Three strictly correlated electrons in a dot of 16 squares

In the continuous plane, the density ρ is constant on unit squares, listed with their lowest corners: A (3,0) 0.1, B (3,1) 0.2, C (2,2) 0.15, D (3,2) 0.25, E (4,2) 0.35, F (2,3) 0.15, G (3,3) 0.2, H (4,3) 0.2, J (5,3) 0.2, K (0,4) 0.1, L (1,4) 0.15, M (2,4) 0.15, P (3,4) 0.15, Q (1,5) 0.4, R (2,5) 0.15, Y (3,5) 0.1. Pairs at distance d repel with w = 1/√(d² + 1). V is the least mean repulsion of any plan, a joint distribution of the 3 positions with density ρ.

Bounds on V are rounded outwards (lower ones down, upper ones up), and the constant κ is rounded up. Gaps come from the printed numbers.

With ∫rρ = (9.45, 10.9) and ∫r²ρ = 80.100, the mean d² of a pair is at most (80.100 − 208.113/3) ≈ 10.73, which would need a fixed centre of mass. As w is falling and convex in d², V ≥ 0.875.

A plan on cell centres becomes a continuous one, with the same distances, when all particles slide together across their cells. This one gives V ≤ 1.010:
probability | cells | d² | repulsion, rounded
0.1 | AHM | 10, 17, 5 | 0.3015 + 0.2357 + 0.4082 = 0.9454
0.2 | BGQ | 4, 20, 8 | 0.4472 + 0.2182 + 0.3333 = 0.9987
0.05 | CER | 4, 9, 13 | 0.4472 + 0.3162 + 0.2673 = 1.0307
0.1 | CHQ | 5, 10, 13 | 0.4082 + 0.3015 + 0.2673 = 0.9770
0.05 | DJL | 5, 8, 17 | 0.4082 + 0.3333 + 0.2357 = 0.9772
0.05 | DJM | 5, 5, 10 | 0.4082 + 0.4082 + 0.3015 = 1.1179
0.1 | DJQ | 5, 13, 20 | 0.4082 + 0.2673 + 0.2182 = 0.8937
0.05 | DLY | 8, 9, 5 | 0.3333 + 0.3162 + 0.4082 = 1.0577
0.1 | EFR | 5, 13, 4 | 0.4082 + 0.2673 + 0.4472 = 1.1227
0.05 | EFY | 5, 10, 5 | 0.4082 + 0.3015 + 0.4082 = 1.1179
0.1 | EKP | 20, 5, 9 | 0.2182 + 0.4082 + 0.3162 = 0.9426
0.05 | ELP | 13, 5, 4 | 0.2673 + 0.4082 + 0.4472 = 1.1227

For a lower bound, take any plan and round each coordinate up or down at random, independently and without bias, to a mesh of spacing h. That adds a variance of h²/6 on average, so if w″ ≤ κ the repulsion rises by at most κh²/6 for each pair and axis, or κh² in all. Here w″ peaks at d² = 1.5, and κ = 0.203 suffices. Whatever the plan, each cell's weight goes equally to its corners, giving node occupations m. So for any potential u on the nodes, the rounded plan costs at least the mesh bound, Σmu + min(repulsion − Σu), minimized over all their configurations. For h = 1, with an optimal u rounded:
y = 0, x = 3, 4: m = 0.025, 0.025; u = 0, 0.005
y = 1, x = 3, 4: m = 0.075, 0.075; u = 0.15, 0.146
y = 2, x = 2, 3, 4, 5: m = 0.0375, 0.15, 0.2, 0.0875; u = 0.196, 0.309, 0.311, 0.214
y = 3, x = 2, 3, 4, 5, 6: m = 0.075, 0.1875, 0.25, 0.1875, 0.05; u = 0.318, 0.445, 0.46, 0.294, 0.13
y = 4, x = 0, 1, 2, 3, 4, 5, 6: m = 0.025, 0.0625, 0.1125, 0.1625, 0.1375, 0.1, 0.05; u = 0.04, 0.204, 0.377, 0.468, 0.411, 0.26, 0.125
y = 5, x = 0, 1, 2, 3, 4: m = 0.025, 0.1625, 0.2125, 0.1375, 0.0625; u = 0.026, 0.16, 0.27, 0.349, 0.274
y = 6, x = 1, 2, 3, 4: m = 0.1, 0.1375, 0.0625, 0.025; u = 0.063, 0.142, 0.175, 0.124
Rounded down, Σmu is 0.8508 and the minimum is 0.0956, with particles at (4, 2), (3, 4) and (1, 6).

Finer meshes, with upper bounds from sliding plans across cells of side h (the best of which stands for V in gap/V), give
h | nodes | mesh bound | κh², rounded up | V ≥ | V ≤ | gap/V | time
1 | 29 | 0.946 | 0.203 | 0.743 | 1.010 | 27% | 0.03 s
1/2 | 89 | 0.963 | 0.051 | 0.912 | 0.980 | 7.0% | 0.1 s
1/3 | 181 | 0.9671 | 0.0226 | 0.9445 | 0.9745 | 3.1% | 0.7 s
1/4 | 305 | 0.9684 | 0.0127 | 0.9557 | 0.9727 | 1.7% | 3 s

Averages over the finest plan (uncertified):
one electron in | the others' centre | nearest neighbour
A, around (3.5, 0.5) | (3.1, 4.1) | 2.8
B, around (3.5, 1.5) | (2.9, 4.3) | 2.5
C, around (2.5, 2.5) | (3.6, 4.2) | 2.4
D, around (3.5, 2.5) | (3.1, 4.4) | 2.4
E, around (4.5, 2.5) | (2.3, 4.5) | 2.3
F, around (2.5, 3.5) | (3.5, 4.2) | 2.3
G, around (3.5, 3.5) | (2.9, 3.5) | 2.3
H, around (4.5, 3.5) | (2.5, 3.3) | 2.4
J, around (5.5, 3.5) | (2.6, 3.7) | 2.5
K, around (0.5, 4.5) | (3.6, 3.6) | 2.9
L, around (1.5, 4.5) | (4.1, 3.2) | 2.7
M, around (2.5, 4.5) | (3.8, 2.5) | 2.4
P, around (3.5, 4.5) | (2.3, 3.5) | 2.3
Q, around (1.5, 5.5) | (3.9, 2.8) | 2.8
R, around (2.5, 5.5) | (3.6, 2.7) | 2.9
Y, around (3.5, 5.5) | (3.1, 3.1) | 2.5